Bazley's bounds for two particles on a sphere around a magnetic monopole, with inverse-quartic repulsion

Two charged particles on a sphere that is pierced evenly by five flux quanta have H = ½(π₁² + π₂²) + V, with V = 10/r⁴ along the chord r, for unit radius. The π are kinetic momenta, every Landau level is kept, and there is no Zeeman term. E is the lowest level with total angular momentum 0, whose states are spatially antisymmetric.

Bounds are rounded outwards (lower ones down, upper ones up). Gaps come from the printed numbers.

Write the state as f(r) times the free state in the lowest Landau level. On f, H = 5/2 + K + V, and means ⟨…⟩ have the weight r¹¹ on [0, 2]. Here Krᵏ = ¼k(k + 12) rᵏ − k(k + 10) rᵏ⁻², so Kr² = −24 + 7r². ⟨Krᵏ⟩ = 0 gives ⟨r⁻⁴⟩ = 3/32, ⟨r⁻²⟩ = 3/10, ⟨r²⟩ = 24/7, ⟨r⁴⟩ = 12, ⟨r⁶⟩ = 128/3 and ⟨r⁸⟩ = 768/5.

K has eigenfunctions f₀ = 1 and f₁ = 1 − (7/24)r², at 0 and 7, and ⟨f₁²⟩ = ⟨1 − (7/12)r² + (49/576)r⁴⟩ = 1 − 2 + 49/48 = 1/48. If P projects on the first n, Schwarz's inequality gives Bazley's V ≥ P(PV⁻¹P)⁻¹P. K plus this smaller operator is an n × n matrix with all other levels untouched, so its levels are lower bounds. V⁻¹ = r⁴/10 needs
⟨f₀|r⁴|f₀⟩ = ⟨r⁴⟩ = 12
⟨f₀|r⁴|f₁⟩ = ⟨r⁴ − (7/24)r⁶⟩ = 12 − 112/9 = −4/9
⟨f₁|r⁴|f₁⟩ = ⟨r⁴ − (7/12)r⁶ + (49/576)r⁸⟩ = 12 − 224/9 + 196/15 = 8/45.
Normalized, V⁻¹ ≈ [[1.200, −0.3079], [−0.3079, 0.8533]], which is inverted before rounding.
n = 1 gives the level 10/12 ≈ 0.833 < 7, so E − 5/2 ≥ 0.833.
For n = 2, inverting and adding K gives [[0.9184, 0.3314], [0.3314, 8.2915]], with lowest eigenvalue 4.60495 − √(3.68655² + 0.3314²) ≈ 0.904 < 16, so E − 5/2 ≥ 0.903.

From above, ⟨1/r⁴ − (7/24)/r²⟩ = 3/32 − 7/80 = 1/160 and ⟨1/r⁴ − (7/12)/r² + 49/576⟩ = 3/32 − 7/40 + 49/576 = 11/2880 give the Ritz matrix [[0.938, 0.433], [0.433, 8.833]], with lowest eigenvalue 4.8855 − √(3.9475² + 0.433²) ≈ 0.914. Here are the bounds on E − 5/2, with gaps relative to V's shift of this level, about 0.912.
n | lower | upper | gap
1 | 0.833 | 0.938 | 12%
2 | 0.903 | 0.914 | 1.2%
4 | 0.91178 | 0.91203 | 0.027%
8 | 0.91198572 | 0.91198591 | 2.1×10⁻⁵%
16 | 0.91198588956 | 0.91198589051 | 1.0×10⁻⁷%
Altogether 3.41198588956 ≤ E ≤ 3.41198589051.